Bound states of a network with two attractive vertices and two leads

The wires are AL, BC, BE, CF, CH, FG, FH, IJ, IK, KM of length 1; AB, AM, BD, GI, KL of length 2. Half-infinite leads start at I and L. A continuous ψ has the energy ∫ψ′² + Σαψ(vertex)², with α = −1 at J; α = −1/2 at M; α = 0 at A, B, C, D, F and L; α = 1 at I and K; α = 2 at E and H; α = 3 at G. Count the levels λ = −κ² below the continuum, and bound them.

Bounds on λ and κ are rounded outwards (lower ones down, upper ones up), and for the supersolution κ coth κℓ is rounded down and κ/sinh κℓ up. Percentages and factors come from the printed bounds, and are rounded up.

For given vertex values, named after the vertices, the least energy is approached with ψ linear on the wires and nearly constant on the leads:

2A² + 3B² + 3C² + D²/2 + 3E² + 3F² + 9G²/2 + 4H² + 7I²/2 + 7K²/2 + 3L²/2 + M² − AB − 2AL − AM − 2BC − BD − 2BE − 2CF − 2CH − 2FG − 2FH − GI − 2IJ − 2IK − KL − 2KM
= (1/2)(D − B)² + 3(E − B/3)² + (13/6)(B − 3A/13 − 6C/13)² + (9/2)(G − 2F/9 − I/9)² + 4(H − C/4 − F/4)² + (119/52)(C − 12A/119 − 65F/119)² + (1976/1071)(F − 135A/1976 − 119I/1976)² + (3/2)(L − 2A/3 − K/3)² + (M − A/2 − K)² + (5549/5928)(A − 45I/5549 − 4940K/5549)² + (8831/5549)(K − 11173I/17662)² + (24734/8831)(I − 8831J/24734)² − (8831/24734)J².

With one negative square, there is exactly one negative level.

Cutting every wire at its midpoint lowers all levels, and forcing ψ = 0 at a vertex's neighbours raises the lowest. Either way, each attractive vertex is left at the centre of a star, whose κ solves one equation.

vertex | cut star | pinned star
J | κ[tanh(κ/2)] = 1, κ ≤ 1.544 | unbound: Σ1/ℓ = 1 ≥ 1
M | κ[tanh(κ/2) + tanh(κ)] = 1/2, κ ≤ 0.602 | unbound: Σ1/ℓ = 3/2 ≥ 1/2

So λ₁ ≥ −2.39. No pinned star binds, though the network does.

For given vertex values, the least energy plus κ²∫ψ² is a quadratic form. Its matrix Q has the diagonal α + κ×(leads) + Σκ coth κℓ and the off-diagonals −κ/sinh κℓ. At κ = 0.76, (κ coth κℓ, κ/sinh κℓ) is (1.185, 0.910) for ℓ = 1; (0.836, 0.350) for ℓ = 2. Rounded down and applied to (1, 1, 1, 1, 1, 1, 1, 1, 10, 50, 3, 1, 3), Q gives

A: 2.857×1 − 0.350×(1 + 3) − 0.910×1 = 0.547
B: 4.042×1 − 0.350×(1 + 1) − 0.910×(1 + 1) = 1.522
C: 3.555×1 − 0.910×(1 + 1 + 1) = 0.825
D: 0.836×1 − 0.350×1 = 0.486
E: 3.185×1 − 0.910×1 = 2.275
F: 3.555×1 − 0.910×(1 + 1 + 1) = 0.825
G: 5.021×1 − 0.910×1 − 0.350×10 = 0.611
H: 4.370×1 − 0.910×(1 + 1) = 2.55
I: 4.966×10 − 0.350×1 − 0.910×(50 + 3) = 1.08
J: 0.185×50 − 0.910×10 = 0.15
K: 4.206×3 − 0.910×(10 + 3) − 0.350×1 = 0.438
L: 2.781×1 − 0.910×1 − 0.350×3 = 0.821
M: 1.521×3 − 0.350×1 − 0.910×3 = 1.483

Such a positive vector with no negative row (a supersolution) makes Q positive semidefinite, so λ₁ ≥ −0.5776. In general Q has one negative pivot for each level below −κ². Take the pivots from A to M.

At κ = 0.746 they are 2.83, 3.96, 3.33, 0.792, 2.95, 3.28, 4.75, 3.67, 4.90, 0.0090, 0.796, 2.29, 0.292, and at 0.745 the negative one is M's −0.32, so −0.5566 ≤ λ₁ ≤ −0.5550.

Against that upper bound, κ² of the deepest cut star overstates the binding energy by at most a factor of 4.3, and the supersolution, with κ set just above the numerical ground state's, overstates it by at most 4.1%.

With R the inverse of the zero-energy form's matrix, changing one α by −1/Rᵥᵥ makes that form singular, and a level passes through zero.

vertex | α | Rᵥᵥ | the count becomes
A | 0 | 1.5663 | 2 for α < about −0.638
B | 0 | 0.7249 | 2 for α < about −1.38
C | 0 | 0.6286 | 2 for α < about −1.59
D | 0 | 2.725 | 2 for α < about −0.367
E | 2 | 0.4139 | 2 for α < about −0.416
F | 0 | 0.5493 | 2 for α < about −1.82
G | 3 | 0.2493 | 2 for α < about −1.01
H | 2 | 0.3625 | 2 for α < about −0.759
I | 1 | 0 | 1 for every α
J | −1 | −2.801 | 0 for α ≥ about −0.643
K | 1 | 0.6284 | 2 for α < about −0.591
L | 0 | 1.681 | 2 for α < about −0.595
M | −1/2 | 2.579 | 2 for α < about −0.888